30 spins with all-to-all anisotropic exchange: bounds from sums of squares

30 spins ½ in a fully symmetric state have ferromagnetic couplings along x and antiferromagnetic ones along y, in a field (0, 0, 60). On the 31 states of S = 15, with [S_x, S_y] = iS_z,
H = −S_x² + S_y² − 60 S_z.
Bound the lowest eigenvalue E.

Bounds are rounded outwards (lower ones down, upper ones up). Gaps and percentages come from the printed numbers, unless stated otherwise.

A coherent state along the unit vector n has ⟨S_x²⟩ = 217.5 n_x² + 7.5, so ⟨H⟩ = −217.5 n_x² + 217.5 n_y² − 900 n_z. At n = (0, 0, 1), E ≤ −900.00. At the unrounded minimum the curvatures of ⟨H⟩/S are 31.00 and 89.00, so harmonic fluctuations would lower its −900.000 by (√89.00 − √31.00)²/4, to −903.737 (uncertified). With m the projection on the unrounded best n, the states m = 14 and 13 lie 60.0 and 120 above m = 15, and |⟨15|H|13⟩| ≈ 20.9. Mixing m ≥ 13 gives E ≤ −903.521, m ≥ 11 gives E ≤ −903.799 and m ≥ 7 gives E ≤ −903.817.

Berezin–Lieb. H is an integral over coherent-state projectors, which resolve the identity, of a function found by S_x → 16 n_x and S_x² → 16·16.5 n_x² − 8. So E is at least that function's minimum on the sphere. The function is −264 n_x² + 264 n_y² − 960 n_z. Adding 480.48 (n² − 1) and completing squares, E ≥ −480.48 − 480²/480.48 ≥ −960.01.

Real squares. Adding 1.94 times the Casimir S_x² + S_y² + S_z² = 240 gives H + 465.6 = 0.94 S_x² + 2.94 S_y² + 1.94 S_z² − 60 S_z. Completing each square, E ≥ −465.6 − 30²/1.94 ≥ −929.52. Equality would need the sharp values S_x = 0, S_y = 0 and S_z ≈ 15.5, against ΔS_x ΔS_y ≥ |⟨S_z⟩|/2 ≈ 7.75.

Complex squares are positive too, and bring in the commutators:
A = 0.954 S_x + 1.678 iS_y, A†A = 0.910116 S_x² + 2.815684 S_y² − 1.600812 S_z,
B = 1.954 S_z − 29.161, B†B = 3.818116 S_z² − 113.961188 S_z + 850.363921.
With 1.954 times the Casimir,
H + 468.96 = 0.954 S_x² + 2.954 S_y² + 1.954 S_z² − 60 S_z = A†A/0.954 + B†B/1.954 + r S_y² − 29.161²/1.954,
where r = 2.954 − 1.678²/0.954 ≈ 0.0025 > 0. So E ≥ −468.96 − 29.161²/1.954 ≥ −904.16.

Diagonalization gives E ≤ −903.81755, which is about 3.82 below the best coherent state's −900.000. Gaps are shares of that 3.82. The ground state's unrounded moments give ⟨A†A/0.954⟩ ≈ 0.031, ⟨B†B/1.954⟩ ≈ 0.29 and ⟨r S_y²⟩ ≈ 0.011. The harmonic estimate is too high by 2.1%. The best sums of squares of polynomials of degree d in the spin give these bounds, beside the (uncertified) moments of their dual solutions. Each row has its own certificate, which isn't printed, so d = 1 can beat the rounded squares above.
d | operators | E ≥ | gap | ⟨S_x²⟩ | ⟨S_y²⟩ | ⟨S_z²⟩ | ⟨S_z⟩ | time
1 | 4 | −904.14054 | 8.5% | 13.13 | 4.24 | 222.63 | 14.92 | 30 ms
2 | 9 | −903.81757 | 0.00052% | 12.51 | 4.45 | 223.03 | 14.93 | 70 ms
exact | – | −903.81756 | – | 12.51 | 4.45 | 223.03 | 14.93 | –

For other spins, with the linear terms multiplied by S/15, the energy, that scale and each method's gap are below. The row S = 15 uses the figures above, and the others unrounded ones.
S | E ≤ | scale | Berezin–Lieb | real squares | d = 1 | d = 2
7/2 | −49.75 | 0.758 | 1746% | 765% | 39% | ≤0.01%
15/2 | −226.81 | 1.82 | 1552% | 701% | 17% | ≤0.01%
15 | −903.81 | 3.82 | 1471% | 673% | 8.5% | 0.00052%
30 | −3607.83 | 7.83 | 1432% | 660% | 4.2% | ≤0.01%
60 | −14415.86 | 15.9 | 1412% | 653% | 2.1% | ≤0.01%